A moment hierarchy for spins 1/2 on a truncated cuboctahedron

All 48 sites have spin s = 1/2. H = Σ J Sᵢ·Sⱼ over 72 bonds:
J = 3 on 1–2, 1–10, 2–43, 3–4, 3–44, 4–5, 5–24, 6–7, 6–21, 7–8, 8–9, 9–14, 10–11, 11–38, 12–13, 12–37, 13–16, 14–15, 15–20, 16–17, 17–32, 18–19, 18–31, 19–22, 20–21, 22–23, 23–26, 24–25, 25–46, 26–27, 27–30, 28–29, 28–47, 29–34, 30–31, 32–33, 33–36, 34–35, 35–40, 36–37, 38–39, 39–42, 40–41, 41–48, 42–43, 44–45, 45–46, 47–48
J = 2 on 1–8, 2–3, 4–7, 5–6, 9–10, 11–12, 13–14, 15–16, 17–18, 19–20, 21–22, 23–24, 25–26, 27–28, 29–30, 31–32, 33–34, 35–36, 37–38, 39–40, 41–42, 43–44, 45–48, 46–47
It has 2.8×10¹⁴ states and 48 site symmetries. Enclose its ground-state energy E₀.

Bounds are rounded outwards (lower ones down, upper ones up). Gaps and percentages come from the printed bounds.

Luttinger–Tisza. The matrix J has det(x − J) = (x + 8)(x + 2)(x − 2)(x − 8)(x² + 6x + 2)²(x² − 6x + 2)²(x³ − 8x² − 4x + 68)³(x³ − 2x² − 28x + 20)³(x³ + 2x² − 28x − 20)³(x³ + 8x² − 4x − 68)³. Its lowest eigenvalue is −8, so J + μ ⪰ 0 for μ = 8. Then H + ½Σ μSᵢ² is a sum of squares, and E₀ ≥ −½Σ μ s(s+1) = −½(48×8×0.75) ≥ −144.000. With s² instead, unentangled states have ⟨H⟩ ≥ −48.000.

Or split H into solvable pieces and their symmetry images, and add up the minima. S(A) sums the spins on the sites A:
  S₁·S(2,8,10) ≥ −(1/2)×(3/2 + 1) = −1.25 [48 images]
  0.5 S₁·S(2,10) ≥ −0.5×(1/2)×(1 + 1) = −0.5 [48 images]
Pairs in several pieces get their full J: 2×1 + 2×0.5 = 3 on 1–2, 1–10; 2×1 = 2 on 1–8 (and pairs equivalent by symmetry). So E₀ ≥ −48×1.25 − 48×0.5 = −84. Luttinger–Tisza's optimum would make S₁·S(2,8,10) ≈ −2.2, below its minimum.

Singlets on 1–10, 2–43, 3–4, 5–24, 6–21, 7–8, 9–14, 11–38, 12–37, 13–16, 15–20, 17–32, 18–31, 19–22, 23–26, 25–46, 27–30, 28–47, 29–34, 33–36, 35–40, 39–42, 41–48, 44–45 give E₀ ≤ −24×2.25 = −54.

Matrix-product states of spin 0 keeping 10, 30, 100 and 300 multiplets (98 s) certify E₀ ≤ −68.842, −71.057, −71.851 and −72.018. From below, minimize ⟨H⟩ over moments that obey ⟨O†O⟩ ≥ 0 for O in a growing span of operators, and two commutator conditions that any ground state meets. Quadratics are Sᵢ·Sⱼ, Sᵢ×Sⱼ and the symmetric traceless tensors SᵢᵃSⱼᵇ. Gaps are relative to the best trial energy, −72.018:
  the identity and the 48 spins, which is Luttinger–Tisza with the best μ (33 moments, <0.1 s): E₀ ≥ −144.000, gap 100%
  + quadratics on the 72 bonds (237 moments, 0.3 s): E₀ ≥ −76.685, gap 6.5%
  + quadratics on 192 pairs within distance 2 (1175 moments, 5 s): E₀ ≥ −75.788, gap 5.2%
  + ⟨[H, Sᵢ·Sⱼ×Sₖ]⟩ = 0 on connected sites (1175 moments, 5 s): E₀ ≥ −75.780, gap 5.2%
  + ⟨[O†, [H, O]]⟩ ≥ 0 on bonds (1175 moments, 5 s): E₀ ≥ −74.848, gap 3.9%
  + Sᵢ(Sⱼ·Sₖ) and Sᵢ·Sⱼ×Sₖ on connected sites (4458 moments, 68 s): E₀ ≥ −73.058, gap 1.4%
So −1.5221 ≤ E₀/48 ≤ −1.5003. Entanglement gains at least −48 + 72.018 = 24.018, and the enclosure's width, 1.04, is 4.3% of that.

The quadratics gain 68.212 in reaching −75.788. That bound falls to −75.796 (under 1% of the gain lost) without Sᵢ·Sⱼ, falls to −78.765 (4% of the gain lost) without Sᵢ×Sⱼ and falls to −75.793 (under 1% of the gain lost) without the tensors.

Uncertified mean ⟨Sᵢ·Sⱼ⟩ in the last relaxation (trial state in brackets), for 336 of the 1128 pairs:
  distance 1: −0.384 (−0.377) on 24 pairs like 1–2, −0.294 (−0.283) on 24 pairs like 1–8, −0.434 (−0.435) on 24 pairs like 1–10
  distance 2: 0.176 (0.153) on 48 pairs like 1–3, 0.205 (0.192) on 24 pairs like 1–9, 0.197 (0.184) on 48 pairs like 1–11
  distance 3: −0.180 (−0.138) on 24 pairs like 1–4
  distance 4: 0.158 (0.118) on 48 pairs like 1–5
  distance 5: −0.153 (−0.112) on 24 pairs like 1–16
  distance 6: 0.146 (0.099) on 48 pairs like 1–17
The pieces' gap of 17% arises as the trial state's unrounded correlations give S₁·S(2,8,10) ≈ −1.09 against −1.25 and 0.5 S₁·S(2,10) ≈ −0.41 against −0.5.

With ⟨H⟩ at most the trial energy, quadratics and commutators certify that in any ground state ⟨Sᵢ·Sⱼ⟩, averaged over the 24 pairs like 1–8, is in [−0.401, −0.158], out of [−0.75, 0.25]. Likewise S(S+1) ≤ 27.5, so the total spin is at most 4. As no loop is frustrated, Lieb–Mattis does better, and gives exactly 0.